Ground-state bootstrap of a chain of double wells

On the whole of ℝ⁴, with ħ = 1, H = ½(p_x² + p_y² + p_z² + p_w²) + V and
  V = −0.5(x² + y² + z² + w²) + 0.5(x⁴ + y⁴ + z⁴ + w⁴) + 0.5(xy + yz + zw).
Bound the ground energy E₀ on both sides.

Bounds, including derived ones, are rounded outwards (lower ones down, upper ones up). Widths, growth factors and percentages come from the printed numbers.

Expanded, V = 0.5x⁴ + 0.5y⁴ + 0.5z⁴ + 0.5w⁴ − 0.5x² + 0.5xy − 0.5y² + 0.5yz − 0.5z² + 0.5zw − 0.5w². The ground state is invariant under (x, y, z, w) → (−x, −y, −z, −w) and (x, y, z, w) → (w, z, y, x). The partial derivatives of V are
  V_x = 2x³ − x + 0.5y
  V_y = 2y³ + 0.5x − y + 0.5z
  V_z = 2z³ + 0.5y − z + 0.5w
  V_w = 2w³ + 0.5z − w
Stationarity, ⟨[H, O]⟩ = 0, gives
  O = xp_x: ⟨p_x²⟩ = 2⟨x⁴⟩ − ⟨x²⟩ + 0.5⟨xy⟩
  O = yp_y: ⟨p_y²⟩ = 2⟨y⁴⟩ + 0.5⟨xy⟩ − ⟨y²⟩ + 0.5⟨yz⟩
  O = xp_y − yp_x: −2⟨x³y⟩ + 2⟨xy³⟩ + 0.5⟨x²⟩ + 0.5⟨xz⟩ − 0.5⟨y²⟩ = 0
  O = xp_z − zp_x: −2⟨x³z⟩ + 2⟨xz³⟩ + 0.5⟨xy⟩ + 0.5⟨xw⟩ − 0.5⟨yz⟩ = 0
  O = yp_w − wp_y: −2⟨y³w⟩ + 2⟨yw³⟩ − 0.5⟨xw⟩ + 0.5⟨yz⟩ − 0.5⟨zw⟩ = 0
  O = zp_w − wp_z: −2⟨z³w⟩ + 2⟨zw³⟩ − 0.5⟨yw⟩ + 0.5⟨z²⟩ − 0.5⟨w²⟩ = 0
So E₀ = ⟨ε⟩, with ε = 1.5x⁴ + 1.5y⁴ + 1.5z⁴ + 1.5w⁴ − x² + xy − y² + yz − z² + zw − w².

Every state has ⟨O†O⟩ ≥ 0, and the ground state also has ⟨O†[H, O]⟩ ≥ 0, as O cannot lower its energy. For O = ∂_x + W, with a polynomial W, these are ⟨P⟩ ≥ 0 and ⟨N⟩ ≥ 0, where
  P = xV_x + W² − W_x, N = ½V_xx − 2WV_x + 0.5|∇W|², and likewise in the other variables.

From below:
  O = ∂_x + 0.8x + 0.3y − 0.1z: P₁ = 2x⁴ − 0.36x² + 0.98xy − 0.16xz + 0.09y² − 0.06yz + 0.01z² − 0.8
  O = ∂_y + 0.3x + 0.9y + 0.3z − 0.1w: P₂ = 2y⁴ + 0.09x² + 1.04xy + 0.18xz − 0.06xw − 0.19y² + 1.04yz − 0.18yw + 0.09z² − 0.06zw + 0.01w² − 0.9
  O = ∂_z − 0.1x + 0.3y + 0.9z + 0.3w: P₃ = 2z⁴ + 0.01x² − 0.06xy − 0.18xz − 0.06xw + 0.09y² + 1.04yz + 0.18yw − 0.19z² + 1.04zw + 0.09w² − 0.9
  O = ∂_w − 0.1y + 0.3z + 0.8w: P₄ = 2w⁴ + 0.01y² − 0.06yz − 0.16yw + 0.09z² + 0.98zw − 0.36w² − 0.8
  ε − 0.5P₁ − 0.5P₂ − 0.5P₃ − 0.5P₄ = 0.5x⁴ + 0.5y⁴ + 0.5z⁴ + 0.5w⁴ − 0.87x² + 0.02xy + 0.08xz + 0.06xw − y² + 0.02yz + 0.08yw − z² + 0.02zw − 0.87w² + 1.7
This is −0.3 plus a sum of squares, whose exact Gram matrix has size 11.
Hence E₀ ≥ −0.3.

From above:
  O = ∂_x + 2.2x + 0.1y: N₅ = −8.8x⁴ − 0.4x³y + 7.4x² − 2xy − 0.1y² + 1.925
  O = ∂_y + 0.1x + 2.1y + 0.1z: N₆ = −0.4xy³ − 8.4y⁴ − 0.4y³z − 0.1x² − 1.9xy − 0.2xz + 7.2y² − 1.9yz − 0.1z² + 1.715
  O = ∂_z + 0.1y + 2.1z + 0.1w: N₇ = −0.4yz³ − 8.4z⁴ − 0.4z³w − 0.1y² − 1.9yz − 0.2yw + 7.2z² − 1.9zw − 0.1w² + 1.715
  O = ∂_w + 0.1z + 2.2w: N₈ = −0.4zw³ − 8.8w⁴ − 0.1z² − 2zw + 7.4w² + 1.925
  −ε − 0.2N₅ − 0.2N₆ − 0.2N₇ − 0.2N₈ = 0.26x⁴ + 0.08x³y + 0.08xy³ + 0.18y⁴ + 0.08y³z + 0.08yz³ + 0.18z⁴ + 0.08z³w + 0.08zw³ + 0.26w⁴ − 0.46x² − 0.22xy + 0.04xz − 0.4y² − 0.24yz + 0.04yw − 0.4z² − 0.22zw − 0.46w² − 1.456
This is −2.5 plus a sum of squares, whose exact Gram matrix has size 10.
Hence E₀ ≤ 2.5.

Give weight 1 to x, y, z and w and weight 2 to each momentum. Both conditions, for all O up to a total weight, and stationarity, for products of two such O, form a semidefinite program in the moments. Its least and greatest ⟨H⟩ bound E₀, and its duals are checked exactly. The width between the bounds is relative to the zero-point energy, E₀ − min V ≈ 2.80.

constraints | free moments | lower | upper | width | seconds
⟨V⟩ with position moments only | 25 | −1.5556 | none | — | 0.04
weight 2, without ⟨O†[H, O]⟩ ≥ 0 | 23 | −0.05 | none | — | 0.06
weight 2 (19 operators) | 23 | −0.05 | 2.36 | 0.86 | 0.09
weight 3 (55 operators) | 79 | 1.215 | 1.51 | 0.11 | 0.7
weight 4 (140 operators) | 209 | 1.24034 | 1.256 | 0.0056 | 17

Trial states give E₀ ≤ 1.316 (Hartree product) and E₀ ≤ 1.24058 (15 oscillator states a variable). The bootstrap's upper bound passes the first at weight 4.

With constraints left out at weight 3, each bound's distance from the opposite end of the best interval, [1.24034, 1.24058], grows by the factor in brackets:

restriction | lower | upper
no O above weight 2 mixes variables | 1.205 (×1.4) | 1.55 (×1.1)
⟨O†[H, O]⟩ ≥ 0 only to weight 2, stationarity kept | −0.05 (×50) | 2.36 (×4.2)
⟨O†O⟩ only to weight 2 | −0.05 (×50) | 2.36 (×4.2)
no O of weight 3 acts on x or w | 0.65 (×23) | 1.89 (×2.4)
no O of weight 3 acts on y or z | 0.57 (×26) | 1.91 (×2.5)

The same constraints bound other means. The further columns are uncertified.

mean of | certified at weight 3 | a loose optimum at weight 2, without ⟨O†[H, O]⟩ ≥ 0 | Hartree product state
x² | [0.42, 0.54] | 0.86 | 0.45
y² | [0.43, 0.60] | 0.97 | 0.45
xy | [−0.22, −0.04] | −0.45 | 0 within 10⁻⁴
yw | [−0.05, 0.17] | 0.31 | 0 within 10⁻⁴
x⁴ | [0.53, 0.68] | 0.74 | 0.52
p_x² | [0.59, 0.71] | 0.39 | 0.59

The covariance of x and y is in [−0.22, −0.04], so they are anticorrelated. A Gaussian with variances 0.41, 0.41, 0.41 and 0.41 gives E₀ ≤ 1.409, above the best upper bound by 6.0% of the zero-point energy. The harmonic approximation min V + ½Σω, with min V ≈ −1.556 and ω ≈ 1.85, 1.88, 2.15, 2.34, gives 2.554, which is provably too high.